Ising chain, with J₁, J₂, J₄ and h

An infinite chain has spins σ = ±1. The energy is the sum over i of w = J₁σᵢ₋₁σᵢ + J₂σᵢ₋₂σᵢ + J₄σᵢ₋₄σᵢ − hσᵢ. Bound the least energy per site, E₀, over all sequences, for (J₁, J₂, J₄, h) = (−2, 3, 4, 6), (1, 1, 1, 1) and (2, 4, 2, 1).

A sequence is a walk v → v′ on 16 states, the last four symbols, and w(x) is the cost of appending x. For any function u, u(v′) − u(v) telescopes, so E₀ ≥ min [w + u(v′) − u(v)] over all steps. Any cycle's mean cost is an upper bound, and the best u reaches the minimum mean cycle.

For (−2, 3, 4, 6), no step is cheaper than appending + to −+−+, so E₀ ≥ −2 − 3 − 4 − 6 = −15.

v | w(+) | w(−)
++++ | −1 | 1
+++− | 3 | −3
++−+ | −7 | 7
++−− | −3 | 3
+−++ | −1 | 1
+−+− | 3 | −3
+−−+ | −7 | 7
+−−− | −3 | 3
−+++ | −9 | 9
−++− | −5 | 5
−+−+ | −15 | 15
−+−− | −11 | 11
−−++ | −9 | 9
−−+− | −5 | 5
−−−+ | −15 | 15
−−−− | −11 | 11

Write the state as abde. A linear program finds the best polynomial u of each degree.
Karp's algorithm finds the cycle (++++−−), which gives E₀ ≤ −5. Gaps are relative to the full range of the energy per site, from the minimum to the maximum mean cycle, 16.
Degree 1, 4 coefficients: u = 3d + e gives E₀ ≥ −9, a gap of 25%.
Degree 2, 10 coefficients: u = 3a + 3b + 3d + 3e − ad − be + de gives E₀ ≥ −5. Then no excess Δ = w + u(v′) − u(v) + 5 is negative:

v | u | Δ(+) | Δ(−)
++++ | 11 | 4 | 0
+++− | 5 | 8 | 0
++−+ | 5 | 0 | 4
++−− | 3 | 0 | 0
+−++ | 7 | 4 | 0
+−+− | −3 | 8 | 0
+−−+ | 1 | 0 | 4
+−−− | −5 | 0 | 0
−+++ | 7 | 0 | 12
−++− | 1 | 4 | 12
−+−+ | −3 | 0 | 20
−+−− | −5 | 0 | 16
−−++ | 3 | 0 | 12
−−+− | −7 | 4 | 12
−−−+ | −7 | 0 | 20
−−−− | −13 | 0 | 16

Δ vanishes along ++−− → +−−+ → −−++ → −+++ → ++++ → +++− → ++−−, which repeats (++++−−), so E₀ = (J₁ − J₂ − J₄ − h)/3 = −5. Other cycles, such as (++++−−−) and (++++−−−−), have no excess either. In all, 11 steps on 9 states lie on such cycles. The largest eigenvalue of their adjacency matrix is the root 1.1713 of x⁷ − x⁶ + x⁵ − x⁴ + x³ − x² − 1, whose logarithm, 0.158, is the residual entropy per site. Now vary h ≥ 0 alone. As E₀ is concave, certificates at the crossings and limits (not shown) prove the whole table.

a ground state | E₀ | range
(++++−−−−) | −5 | 0 ≤ h ≤ 6
(++++−−) | (−9 − h)/3 | 6 ≤ h ≤ 12
(+) | 5 − h | h ≥ 12

For (1, 1, 1, 1), no step is cheaper than appending + to −+−−, so E₀ ≥ −1 − 1 − 1 − 1 = −4.

v | w(+) | w(−)
++++ | 2 | −2
+++− | 0 | 0
++−+ | 0 | 0
++−− | −2 | 2
+−++ | 2 | −2
+−+− | 0 | 0
+−−+ | 0 | 0
+−−− | −2 | 2
−+++ | 0 | 0
−++− | −2 | 2
−+−+ | −2 | 2
−+−− | −4 | 4
−−++ | 0 | 0
−−+− | −2 | 2
−−−+ | −2 | 2
−−−− | −4 | 4

Karp's algorithm finds the cycle (++−+−−+−), which gives E₀ ≤ −3/2. Gaps are relative to the full range, 11/2.
Degree 1, 4 coefficients: u = e/2 gives E₀ ≥ −3, a gap of 27%.
Degree 2, 10 coefficients: u = (2a + 2b + 2d + 2e − ad − be − 2de)/4 gives E₀ ≥ −3/2. Then no excess Δ = w + u(v′) − u(v) + 3/2 is negative:

v | u | Δ(+) | Δ(−)
++++ | 1 | 7/2 | 0
+++− | 3/2 | 3/2 | 0
++−+ | 3/2 | 1/2 | 0
++−− | 0 | 1/2 | 2
+−++ | 1/2 | 7/2 | 0
+−+− | 0 | 3/2 | 0
+−−+ | 1 | 1/2 | 0
+−−− | −3/2 | 1/2 | 2
−+++ | 1/2 | 2 | 5/2
−++− | 1 | 0 | 5/2
−+−+ | 0 | 0 | 7/2
−+−− | −3/2 | 0 | 11/2
−−++ | 0 | 2 | 5/2
−−+− | −1/2 | 0 | 5/2
−−−+ | −1/2 | 0 | 7/2
−−−− | −3 | 0 | 11/2

Δ vanishes along −−+− → −+−+ → +−++ → −++− → ++−+ → +−+− → −+−− → +−−+ → −−+−, which repeats (++−+−−+−), so E₀ = (−J₁ − 2J₄)/2 = −3/2. No other cycle ties. A cheapest fault, …(++−+−−+−) ++−++−+−−+− (++−+−−+−)…, pays 1/2 on ++−+ → +−++. Now vary J₂ alone.

a ground state | E₀ | range
(+−) | J₂ | J₂ ≤ −7/4
(++−+−) | (J₂ − 7)/5 | −7/4 ≤ J₂ ≤ −1/2
(++−+−−+−) | −3/2 | −1/2 ≤ J₂ ≤ 3/2
(++−) | (−3 − J₂)/3 | 3/2 ≤ J₂ ≤ 3
(++−−) | 1 − J₂ | J₂ ≥ 3

For (2, 4, 2, 1), no step is cheaper than appending + to −+−−, so E₀ ≥ −2 − 4 − 2 − 1 = −9.

v | w(+) | w(−)
++++ | 7 | −7
+++− | 3 | −3
++−+ | −1 | 1
++−− | −5 | 5
+−++ | 7 | −7
+−+− | 3 | −3
+−−+ | −1 | 1
+−−− | −5 | 5
−+++ | 3 | −3
−++− | −1 | 1
−+−+ | −5 | 5
−+−− | −9 | 9
−−++ | 3 | −3
−−+− | −1 | 1
−−−+ | −5 | 5
−−−− | −9 | 9

Karp's algorithm finds the cycle (++−), which gives E₀ ≤ −3. Gaps are relative to the full range, 12.
Degree 1, 4 coefficients: u = e/2 gives E₀ ≥ −8, a gap of 42%.
Degree 2, 10 coefficients: u = (a + b + d + e − 3ad − 3be − 2de)/2 gives E₀ ≥ −3. Then no excess Δ = w + u(v′) − u(v) + 3 is negative:

v | u | Δ(+) | Δ(−)
++++ | −2 | 10 | 0
+++− | 2 | 6 | 0
++−+ | 2 | 0 | 0
++−− | 2 | 0 | 4
+−++ | 0 | 10 | 0
+−+− | −2 | 6 | 0
+−−+ | 4 | 0 | 0
+−−− | −2 | 0 | 4
−+++ | 0 | 4 | 2
−++− | 4 | 0 | 2
−+−+ | −2 | 0 | 8
−+−− | −2 | 0 | 12
−−++ | 2 | 4 | 2
−−+− | 0 | 0 | 2
−−−+ | 0 | 0 | 8
−−−− | −6 | 0 | 12

Δ vanishes along −++− → ++−+ → +−++ → −++−, which repeats (++−), so E₀ = (−J₁ − J₂ − J₄ − h)/3 = −3. Other cycles, such as (++−+−−+−), have no excess either. In all, 9 steps on 8 states lie on such cycles. The largest eigenvalue of their adjacency matrix is the root 1.1461 of x⁸ − x⁵ − 1, whose logarithm, 0.136, is the residual entropy per site. Now vary J₂ alone.

a ground state | E₀ | range
(+−) | J₂ | J₂ ≤ −13/4
(++−+−) | (J₂ − 13)/5 | −13/4 ≤ J₂ ≤ −2
(++−+−−+−) | −3 | −2 ≤ J₂ ≤ 4
(++−) | (−5 − J₂)/3 | 4 ≤ J₂ ≤ 11/2
(++−−) | 2 − J₂ | J₂ ≥ 11/2